Stark shift of AuOH at 5 kV/cm

Treat AuOH as a rigid rotor with principal axes a, b and c, ignoring nuclear spin. Its calculated dipole (B3LYP/def2-TZVPPD) is 2.51 D along the a axis and 1.16 D along the b axis. With no angular momentum about the field, a state is a function of the field's direction n = (x, y, z) in the frame (a, b, c). In GHz, with its rounded rotational constants, a coupling of 0.5034 per D·kV/cm and L = −i n×∇ on the unit sphere,

H = 622.4 L_x² + 8.192 L_y² + 8.085 L_z² − 6.32x − 2.92y.

Bound its lowest eigenvalue E, and how well 5 kV/cm orients the dipole. All claims are about this model, not about experiment.

Bounds, including derived ones and any figure marked "at least", are rounded outwards (lower ones down, upper ones up), and the field term's minimum is rounded down. Gaps and percentages come from the printed bounds.

The field term alone gives E ≥ −6.96196. To use the kinetic energy, take Barta's bound E ≥ min Hψ/ψ with ψ = exp(k·n). The linear part of this local energy is (16.277k_x − 6.32)x + (630.485k_y − 2.92)y, when k_z = 0, and the rest is −622.4(n×k)_x² − 8.192(n×k)_y² − 8.085(n×k)_z². Cancelling the linear part, with k ≈ (0.388, 0.00463, 0), proves E ≥ −1.249. The better choice k = (0.35, 0.0046, 0) has

Hψ/ψ ≈ −0.6231x − 0.0198y − 0.0002x² + 0.026xy − 0.9904y² − 1.0167z².

Add 1.017(x² + y² + z² − 1), which is zero, and complete the squares:

1.017(x + 0.0128y − 0.3064)² + 0.02642(y − 0.2232)² + 0.00031z² − 1.1138.

Done in exact fractions, this gives E ≥ −1.114.

From above, k = (0.374, 0.005, 0) has |⟨n⟩| = coth 2|k| − 1/(2|k|) = 0.240522, with |k| = 0.374033, and energy (0.240522/0.374033)(8.1385·0.374² + 315.2425·0.005² − 6.32·0.374 − 2.92·0.005). Hence E ≤ −0.7922.

For a convergent ladder, keep the spherical harmonics up to J, and within the rest replace the field term by its minimum, about −6.96196. That lowers H and leaves only shell J + 1 coupled; higher shells lie above 8.085(J + 2)(J + 3) − 6.96196. At J = 0 the coupled levels solve E = −6.32²/[3(9.315 − E)] − 2.92²/[3(623.523 − E)], the rest of shell 1 lies at 623.630, and the bound is the least of all these.

J | lower | Ritz (upper) | gap/|E| | time
0 | −1.3 | 0 | 164% | 4 ms
1 | −0.796 | −0.784 | 1.5% | 3 ms
2 | −0.794433 | −0.794410 | 0.0029% | 4 ms
3 | −0.79443090 | −0.79443087 | 3.8×10⁻⁶% | 4 ms

So the exponentials miss E by 40% from below and 0.28% from above, and the ladder passes them at J = 1 and J = 2. Second-order perturbation theory, −(6.32²/16.277 + 2.92²/630.485)/3 = −0.8225, is too low by at least 0.028. Harmonic libration about the field, with quanta 10.61 and 40.23, gives half their sum less 6.96196, or 18.458, too high by at least 19. Taken alone, the dipole along a gives [−0.79007, −0.79006] and the dipole along b gives [−0.0045080, −0.0045079]; their sum is too low by at least 0.00013.

E is concave in the field, and its slope against the relative field is −√(6.32² + 2.92²)⟨cos⟩, for the angle between dipole and field. At 4.95 and 5.05 kV/cm it is at least −0.77913 and −0.80987, against at most −0.79443 midway. So (−0.77913 + 0.79443)/0.01 ≤ √(6.32² + 2.92²)⟨cos⟩ ≤ (−0.79443 + 0.80987)/0.01, and for AuOH ⟨cos⟩ lies in [0.2197, 0.2218]. The last Ritz state has ⟨n⟩ = (0.242, 0.003, 0), uncertified, for a dipole along (0.908, 0.419, 0). The next eigenvalue of this H, 16.277 above E without a field, lies in [16.73636, 16.73637] by the last row's matrices, which is 17.5307 to 17.5309 above it.

Gaps and ratios use the printed bounds unless stated. Intermediate decimals and uncertified values are each rounded from full precision, but the libration estimate uses the printed ones. The comparisons with E use the table's best bounds, which are tighter than the worked exponentials'.